Exactly solvable pieces for the spin-5/2 Heisenberg model on the line graph of the PtS net, J = (1, 1, 1, 1, 1)

Spins 5/2 sit on the infinite line graph of the PtS net (a site on each of its bonds, with two sites joined if those bonds meet). Its 3D cell has eight sites (A1 to A8), and A4(0,1,0) is A4 shifted by (0,1,0) cells. Each cell's 24 bonds form five symmetry classes:
class 1, J₁ = 1: A1–A2, A3–A4, A5–A8, A6–A7 (making dimers)
class 2, J₂ = 1: A1–A4(0,1,0), A2–A3(0,1,0), A5–A6, A7–A8 (making dimers)
class 3, J₃ = 1: A1–A3(0,1,0), A2–A4(0,1,0), A5–A7, A6–A8 (making dimers)
class 4, J₄ = 1: A1–A6(1,0,1), A1–A8(0,0,1), A2–A5, A2–A7(1,0,0), A3–A6(1,0,1), A3–A8(0,0,1), A4–A5, A4–A7(1,0,0) (making squares)
class 5, J₅ = 1: A1–A3, A2–A4, A5–A7(1,0,0), A6–A8(−1,0,0) (making dimers)
H = Σ J Sᵢ·Sⱼ counts each bond once, with ħ = 1. Bound the ground-state energy per site, e.

Decimal bounds are rounded outwards (lower ones down, upper ones up). Gaps and percentages come from the printed numbers.

Let cₖ be the mean of ⟨S·S⟩ over class k. The classes have 1/2, 1/2, 1/2, 1 and 1/2 bonds per site, so e = (1/2)c₁ + (1/2)c₂ + (1/2)c₃ + c₄ + (1/2)c₅. An operator inequality on a small piece, averaged over its symmetry copies, constrains c₁, c₂, c₃, c₄ and c₅ in any state. Minimizing e under such constraints gives a lower bound. A piece's sites are numbered as listed, and a sum of spins shares its letter with its quantum number.

Single bonds allow −35/4 ≤ c₁, c₂, c₃, c₄, c₅ ≤ 25/4, so e ≥ −105/4, with the optimum c = (−35/4, −35/4, −35/4, −35/4, −35/4).

Stars.
(a) On the six-arm star {A1, A2, A3, A3(0,1,0), A4(0,1,0), A8(0,0,1), A6(1,0,1)}, K = S₂+…+S₇ and T = S₁+K give S₁·K = (1/2)T(T+1) − (1/2)K(K+1) − 35/8, with minimum −40 at (K, T) = (15, 25/2) (next −75/2 at (14, 23/2), then −35 at (13, 21/2)). Its bonds 1–2 (class 1), 1–5 (class 2), 1–4 (class 3), 1–6, 1–7 (class 4) and 1–3 (class 5) give c₁ + c₂ + c₃ + 2c₄ + c₅ ≥ −40, which the last optimum's −105/2 violates.
By (a), e = (1/2)(c₁ + c₂ + c₃ + 2c₄ + c₅) ≥ −20, now at c = (−25/4, −25/4, −25/4, −15/2, −25/4).

Simplices.
(b) On the tetrahedron {A1, A3, A8(0,0,1), A6(1,0,1)}, T = S₁+S₂+S₃+S₄ gives S₁·S₂ + S₁·S₃ + S₁·S₄ + S₂·S₃ + S₂·S₄ + S₃·S₄ = (1/2)T(T+1) − 35/2, with minimum −35/2 at T = 0 (next −33/2 at 1, then −29/2 at 2). Its bonds 1–3, 1–4, 2–3, 2–4 (class 4) and 1–2, 3–4 (class 5) give 4c₄ + 2c₅ ≥ −35/2, which the last optimum's −85/2 violates.
(c) The tetrahedron {A1, A2, A3(0,1,0), A4(0,1,0)} has the levels of (b). Its bonds 1–2, 3–4 (class 1), 1–4, 2–3 (class 2) and 1–3, 2–4 (class 3) give 2c₁ + 2c₂ + 2c₃ ≥ −35/2, which the last optimum's −75/2 violates.
By (b) and (c), e = (1/4)(4c₄ + 2c₅) + (1/4)(2c₁ + 2c₂ + 2c₃) ≥ −35/8 − 35/8 = −35/4, now at c = (25/4, −35/4, −25/4, −25/4, 15/4).

Complete multipartite pieces.
(d) On the square {A1, A2, A3(0,1,0), A4(0,1,0)} (opposite corners first), K = S₁+S₂, L = S₃+S₄ and T = K+L give K·L = (1/2)T(T+1) − (1/2)L(L+1) − (1/2)K(K+1), with minimum −30 at (K, L, T) = (5, 5, 0) (next −29 at (5, 5, 1)). Its bonds 1–4, 2–3 (class 2) and 1–3, 2–4 (class 3) give 2c₂ + 2c₃ ≥ −30, which the last optimum's −30 just meets.
They gain nothing, as c = (25/4, −35/4, −25/4, −25/4, 15/4) still satisfies all 6 inequalities kept for these pieces. The others aren't listed here.

Pieces with weighted inner bonds.
(e) On the 7-site piece {A1, A2, A3(0,1,0), A4(0,1,0), A3, A8(0,0,1), A6(1,0,1)}, K = S₂+S₃+S₄, L = S₅+S₆+S₇, M = K+L and T = S₁+M give 7S₁·M + 5(S₅·S₆ + S₅·S₇ + S₆·S₇) + 5(S₂·S₃ + S₂·S₄ + S₃·S₄) = (7/2)T(T+1) − (7/2)M(M+1) + (5/2)L(L+1) + (5/2)K(K+1) − 1295/8, with minimum −385/2 at (K, L, M, T) = (5/2, 5/2, 5, 5/2), (5/2, 7/2, 6, 7/2) and (7/2, 7/2, 7, 9/2) (next −375/2), up to swapping like groups of sites. Its two class-1, two class-2, two class-3, four class-4 and two class-5 bonds, counted with their weights, give 12c₁ + 12c₂ + 12c₃ + 24c₄ + 12c₅ ≥ −385/2, which the last optimum's −210 violates.
By (e), e = (1/24)(12c₁ + 12c₂ + 12c₃ + 24c₄ + 12c₅) ≥ −385/48, now at c = (25/4, −25/4, −35/4, −275/48, 25/6).

Trial states give upper bounds.
Put A3, A4, A7 and A8 down and A1, A2, A5 and A6 up in every cell. Then 2 of 4, 2 of 4, 4 of 4, 4 of 8 and 4 of 4 bonds are antiparallel, so c = (0, 0, −25/4, 0, −25/4) and e ≤ −25/4 = −6.25.
On each antiparallel bond, with i up and j down, now apply exp(−2iθ SˣᵢSʸⱼ), and write s = sin θ, u = cos θ. These gates commute, and a partner of spin S shortens a site's mean spin by u^(2S). Summing 2S over a site's partners gives m = 20. With g = uᵐ⁻¹, a gated bond's ⟨S·S⟩ is multiplied by gᵢgⱼ + s(gᵢ + gⱼ), and any other's by u^(2S) for each partner that its ends don't share:
  c₁ = (25/8)u²⁰ − (25/8)u³⁸ − (25/4)su¹⁹
  c₂ = (25/8)u²⁰ − (25/8)u³⁸ − (25/4)su¹⁹
  c₃ = −(25/4)u³⁸ − (25/2)su¹⁹
  c₄ = (25/8)u²⁰ − (25/8)u³⁸ − (25/4)su¹⁹
  c₅ = −(25/4)u³⁸ − (25/2)su¹⁹
At s = 0.07, c ≈ (−0.28889, −0.28889, −6.52819, −0.28889, −6.52819) and e ≤ −7.1059.
Or isolate the squares {A1, A4, A2, A3} and {A5, A6(1,0,0), A8, A7(1,0,0)}, repeated in every cell. Rotation-averaged ground states make all other bonds vanish. On {A1, A4, A2, A3}, the levels are those of (d). So e ≤ (−2 × 30)/8 = −15/2 = −7.5.

Each row keeps the pieces above it, except in the last column. Gaps run from the exact fractions above to the −15/2 of the product of pieces, relative to its magnitude.
pieces added | inequalities kept for these pieces (the strongest for each left side) | e ≥ | gap | e ≥ from these and single bonds
single bonds | 10 | −26.2500 | 250% | −26.2500
stars | 41 | −20.0000 | 167% | −20.0000
simplices | 2 | −8.7500 | 17% | −8.7500
complete multipartite pieces | 6 | −8.7500 | 17% | −22.5000
pieces with weighted inner bonds | 1386 | −8.0209 | 6.9% | −8.0209
The last column also rests on:
  4c₄ ≥ −30, from equal weights on the square {A1, A3, A8(0,0,1), A6(1,0,1)} (opposite corners first)
  2c₁ + 2c₅ ≥ −30, from equal weights on the square {A1, A4, A2, A3} (opposite corners first)
  for complete multipartite pieces, e = (1/4)(2c₂ + 2c₃) + (1/4)(4c₄) + (1/4)(2c₁ + 2c₅) ≥ −15/2 − 15/2 − 15/2 = −45/2
Of the inequalities kept in all rows together, 1428 aren't printed above, as no bound in the table needs them.

So −8.0209 ≤ e ≤ −7.5000. With e ≤ −15/2, single bonds and the lettered inequalities force −7.500 ≤ c₄ ≤ 1.250.

Varying J₃ alone needs no new inequality. The bound is then a broken line:
J₃ | optimal c | e ≥
0 to 1 | (−25/4, −35/4, 25/4, −25/48, −25/4) | −535/48 + (25/8)J₃
1 to 2 | (25/4, −25/4, −35/4, −275/48, 25/6) | −175/48 − (35/8)J₃